Forces and potentials from energy bounds for ¹A′ and ³A′ in BeHe₂⁶⁺ (isosceles triangle with apex angle 90°, R = 1 bohr)

Two electrons move in the continuum around fixed nuclei: Be and He(2) are each a distance R from He(1), at an angle of 90°, where R = 1. In atomic units Ĥ = h₁ + h₂ + 1/r₁₂, with h = −∇²/2 − 4/r_Be − 2/r_He(1) − 2/r_He(2). Energies omit the nuclear repulsion, 4/1 + 8/1 + 8/1.4142 ≈ 17.657. The point group is Cs, with Be at (0.56, 0, 0), He(1) at (−0.34, −0.45, 0) and He(2) at (−0.78, 0.45, 0). In each of the sectors ¹A′ (totally symmetric) and ³A′, the levels are E₀ ≤ E₁ ≤ …, with each multiplet counted once. What does an enclosure of E₀ prove about the exact state?

Bounds are rounded outwards (lower ones and ρ down, upper ones up), and the factor 2λ + 2c − s is rounded up. Relative widths come from the printed numbers.

Certified lower bounds on the levels of h include −11.522 (1a′), −7.646 (2a′), −5.894 (3a′) and −4.370 (4a′). Their sums bound the levels of Ĥ, as the repulsion is positive. Bazley's projection, 1/r₁₂ ≥ (Q r₁₂ Q)⁻¹ with Q spanned by the pairs of 39 orbitals, restores part of it:

sector | some low configurations without repulsion | Bazley's E₀ ≥ | Bazley's E₁ ≥
¹A′ | (1a′)² −23.044, 1a′ 2a′ −19.168, 1a′ 3a′ −17.416 | −20.985 | −18.020
³A′ | 1a′ 2a′ −19.168, 1a′ 3a′ −17.416, 1a′ 4a′ −15.892 | −18.252 | −16.553

A normalized ψ of K correlated Gaussians has λ = ⟨Ĥ⟩ and r = (Ĥ − λ)ψ. Even with half its kinetic energy, h is certified to stay above −22. So with T the electrons' kinetic energy and any s > 0, Ĥ + c ≥ (T + s)/2 for c = 44 + s/2. Given ρ ≤ E₁ and μ ≥ ⟨r|(Ĥ + c)⁻¹|r⟩, the weighted Temple inequality bounds λ − E₀ by ε = μ(ρ + c)/(ρ − λ). Where Bazley's bound on E₀ is closer, ε is the distance to that. The part χ of ψ orthogonal to the exact state lies above ρ and has ⟨χ|Ĥ − E₀|χ⟩ ≤ ε, so ‖χ‖² ≤ b = ε/(ρ − λ) and ⟨χ|T|χ⟩ ≤ τ = 2ε + (2λ + 2c − s)b. By hydrogen's inequality ⟨χ|1/r|χ⟩ ≤ ‖χ‖‖∇χ‖, its 1/r₁₂ is at most √(bτ), and its Σ1/r over both electrons twice that. For an operator A ≥ 0, √⟨A⟩ obeys the triangle inequality, so the exact mean lies between the two values (√⟨ψ|A|ψ⟩ ± √⟨χ|A|χ⟩)², once the larger is divided by 1 − b. Each step is rounded outwards, with μ covering the rounding of λ, and each ± has one more unit in its last digit for the rounding of the root before it.

¹A′ has ρ = −18.02, s = 10 and c = 49. Some smaller bases give:

K | λ | μ | ε | b | τ | √(T in ψ) ± √τ | exact T
32 | −20.7852 | 0.00442 | 0.0496 | 0.0180 | 0.935 | 3.593 ± 0.968 | [6, 22]
64 | −20.78697 | 0.000569 | 0.00638 | 0.00231 | 0.121 | 3.593 ± 0.349 | [10.5, 15.6]
128 | −20.787178 | 5.55×10⁻⁵ | 0.000622 | 0.000225 | 0.0117 | 3.593 ± 0.110 | [12.1, 13.8]

At K = 256 (23 s), λ = −20.7871970 and μ = 8.94×10⁻⁶. Rounding up, ε = 0.0001001, b = 0.0001001/2.7671970 = 3.62×10⁻⁵, τ = 2·0.0001001 + 46.43·3.62×10⁻⁵ = 0.00189 and √(bτ) = 0.000262.

A | mean in ψ | its root ± √(bound in χ) | exact mean | relative width
T | 12.90971 | 3.5930 ± 0.0436 | [12.59, 13.23] | 5.0%
1/r₁₂ | 2.04945 | 1.4316 ± 0.0163 | [2.003, 2.097] | 4.6%
Σ1/r_Be | 7.01102 | 2.6478 ± 0.0230 | [6.88, 7.14] | 3.7%
Σ1/r_He(1) | 2.30866 | 1.5194 ± 0.0230 | [2.23, 2.38] | 6.5%
Σ1/r_He(2) | 1.54248 | 1.2420 ± 0.0230 | [1.48, 1.61] | 8.4%

³A′ has ρ = −16.553, s = 10 and c = 49. Some smaller bases give:

K | λ | μ | ε | b | τ | √(T in ψ) ± √τ | exact T
32 | −18.219 | 0.0109 | 0.033 | 0.0199 | 1.10 | 3.40 ± 1.06 | [5, 21]
64 | −18.2235 | 0.00135 | 0.0263 | 0.0158 | 0.868 | 3.401 ± 0.933 | [6, 20]
128 | −18.22401 | 0.000173 | 0.00336 | 0.00202 | 0.111 | 3.401 ± 0.335 | [9.4, 14.0]

At K = 256 (24 s), λ = −18.224072 and μ = 2.09×10⁻⁵. Rounding up, ε = 0.000406, b = 0.000406/1.671072 = 0.000243, τ = 2·0.000406 + 51.56·0.000243 = 0.0134 and √(bτ) = 0.00181.

A | mean in ψ | its root ± √(bound in χ) | exact mean | relative width
T | 11.5661 | 3.401 ± 0.117 | [10.7, 12.4] | 15%
1/r₁₂ | 0.90125 | 0.9493 ± 0.0427 | [0.82, 0.99] | 19%
Σ1/r_Be | 5.02856 | 2.2424 ± 0.0603 | [4.76, 5.31] | 11%
Σ1/r_He(1) | 2.98697 | 1.7283 ± 0.0603 | [2.78, 3.20] | 14%
Σ1/r_He(2) | 2.30164 | 1.5171 ± 0.0603 | [2.12, 2.49] | 16%

The total energy E is E₀ ∈ [λ − ε, λ] plus the centres' own [17.6568, 17.6569]. The virial theorem gives the force on a uniform stretch, −R dE/dR = E + ⟨T⟩:

state | E | E + ⟨T⟩ | dE/dR | the frame tends to
¹A′ | [−3.1305, −3.1302] | [9.4595, 10.0998] | [−10.10, −9.45] | expand
³A′ | [−0.5677, −0.5671] | [10.1323, 11.8329] | [−11.9, −10.1] | expand

The exact means are ordered as follows.
T: ³A′ < ¹A′
1/r₁₂: ³A′ < ¹A′
Σ1/r_Be: ³A′ < ¹A′
Σ1/r_He(1): ¹A′ < ³A′
Σ1/r_He(2): ¹A′ < ³A′